Five electrons on a sphere

Five electrons move on a continuous sphere of radius R = 1.5 bohr. In units of R and ħ²/mR², and with angular momenta l, H = Σ½lᵢ² + ΣV over ten pairs, with V = 1.5/r along the chord r. E is the lowest level of symmetry ⁴G°.

Bounds are rounded outwards (lower ones down, upper ones up). Gaps come from the printed numbers.

Shells l = 0, 1, 2, 3, … have energies 0, 1, 3, 6, … This symmetry first occurs in the configuration sp³d, and has 1, 1, 1, 3, 6, 14, 2, … multiplets at kinetic energies 6, 7, 8, 9, 10, 11, 12, … So r ≤ 2 gives E ≥ 6 + 10 × 0.75 = 13.5.

In Legendre polynomials 1/r = ΣPₖ and r = 4/3 − (4/5)P₁ − (4/21)P₂ − (4/45)P₃ − … By exchange symmetry and angular momentum J, that state and the first of some other symmetries have these numbers of pairs.
pair | J | ⟨1/r⟩ = ⟨P₀⟩ + ⟨P₁⟩ + … | ⟨r⟩ | ⁴G° | ⁶D° | ²Gᵉ | ⁴Fᵉ
s², symmetric | 0 | 1 | 4/3 | 0 | 0 | 1 | 1
sp, antisymmetric | 1 | 1 − 1/3 = 2/3 | 8/5 | 5/2 | 3 | 3 | 3
sp, symmetric | 1 | 1 + 1/3 = 4/3 | 16/15 | 1/2 | 0 | 1 | 1
sd, antisymmetric | 2 | 1 + 0 − 1/5 = 4/5 | 48/35 | 1 | 1 | 3/2 | 3/2
sd, symmetric | 2 | 1 + 0 + 1/5 = 6/5 | 136/105 | 0 | 0 | 1/2 | 1/2
p², antisymmetric | 1 | 1 + 0 − 1/5 = 4/5 | 48/35 | 3/2 | 3 | 0 | 1
p², symmetric | 2 | 1 + 0 + 1/25 = 26/25 | 232/175 | 3/2 | 0 | 1 | 0
pd, antisymmetric | 1 | 1 − 1/15 + 1/5 − 9/35 = 92/105 | 48/35 | 0 | 3/5 | 0 | 0
pd, antisymmetric | 2 | 1 + 1/5 − 1/5 − 3/35 = 32/35 | 128/105 | 2/3 | 1 | 0 | 2/3
pd, antisymmetric | 3 | 1 − 2/5 + 2/35 − 3/245 = 158/245 | 1208/735 | 11/6 | 7/5 | 3/2 | 4/3
pd, symmetric | 3 | 1 + 2/5 + 2/35 + 3/245 = 72/49 | 736/735 | 1/2 | 0 | 1/2 | 0
For ⁴G°, first order is 6 + 1.5 × (1.6667 + 0.6667 + 0.8000 + 1.2000 + 1.5600 + 0.6095 + 1.1823 + 0.7347), so E ≤ 18.630. Bazley's V ≥ Π(ΠV⁻¹Π)⁻¹Π, with Π projecting on this configuration, puts 1/⟨r⟩ for ⟨1/r⟩, giving 6 + 1.5 × (1.5625 + 0.4688 + 0.7292 + 1.0938 + 1.1315 + 0.5469 + 1.1155 + 0.4993) ≈ 16.721, but the untouched levels start at 7, so only that much is proved.

Projecting V + c on all products under a kinetic cut leaves the others above cut − 10c. For example 1/(V + 0.5) ≈ 0.597 − 0.273P₁ − 0.105P₂ − 0.0541P₃ − … Against Rayleigh–Ritz there, relative to the Coulomb shift 11.9:
cut | multiplets | c | lower | upper | gap | time
9 | 3 | 0 | 9.000 | 18.416 | 79% | 20 ms
11 | 12 | 0 | 11.000 | 18.216 | 61% | 60 ms
14 | 38 | 0 | 14.000 | 18.038 | 34% | 0.15 s
16 | 83 | 0 | 16.000 | 17.993 | 17% | 0.49 s
19 | 171 | 0.1 | 17.696 | 17.946 | 2.1% | 0.75 s
23 | 431 | 0.5 | 17.741 | 17.927 | 1.6% | 2.7 s
At the last cut c = 0 would give 17.722. Altogether 17.741 ≤ E ≤ 17.927. In the trial state's main configurations, the projected (and trial) state has weight 0.888 (0.848) in sp³d, 0.040 (0.052) in s²pd², 0.020 (0.025) in s²p²f, 0.017 (0.023) in p³d² and 0.014 (0.022) in sp²df, and its pairs average P₁ ≈ −0.153 (−0.156), P₂ ≈ −0.066 (−0.072) and P₃ ≈ −0.008 (−0.012).

The same method encloses those other symmetries' lowest levels.
symmetry | first in | first order | lowest level | against E
⁶D° | sp³d | 6 + 1.5 × (2.0000 + 0.8000 + 2.4000 + 0.5257 + 0.9143 + 0.9029) ≈ 17.314 | [17.123, 17.164] | 0.577 to 0.804 below
²Gᵉ | s²p²d | 5 + 1.5 × (1.0000 + 2.0000 + 1.3333 + 1.2000 + 0.6000 + 1.0400 + 0.9673 + 0.7347) ≈ 18.313 | [17.07, 17.44] | 0.301 to 0.857 below
⁴Fᵉ | s²p²d | 5 + 1.5 × (1.0000 + 2.0000 + 1.3333 + 1.2000 + 0.6000 + 0.8000 + 0.6095 + 0.8599) ≈ 17.604 | [16.70, 16.95] | 0.791 to 1.227 below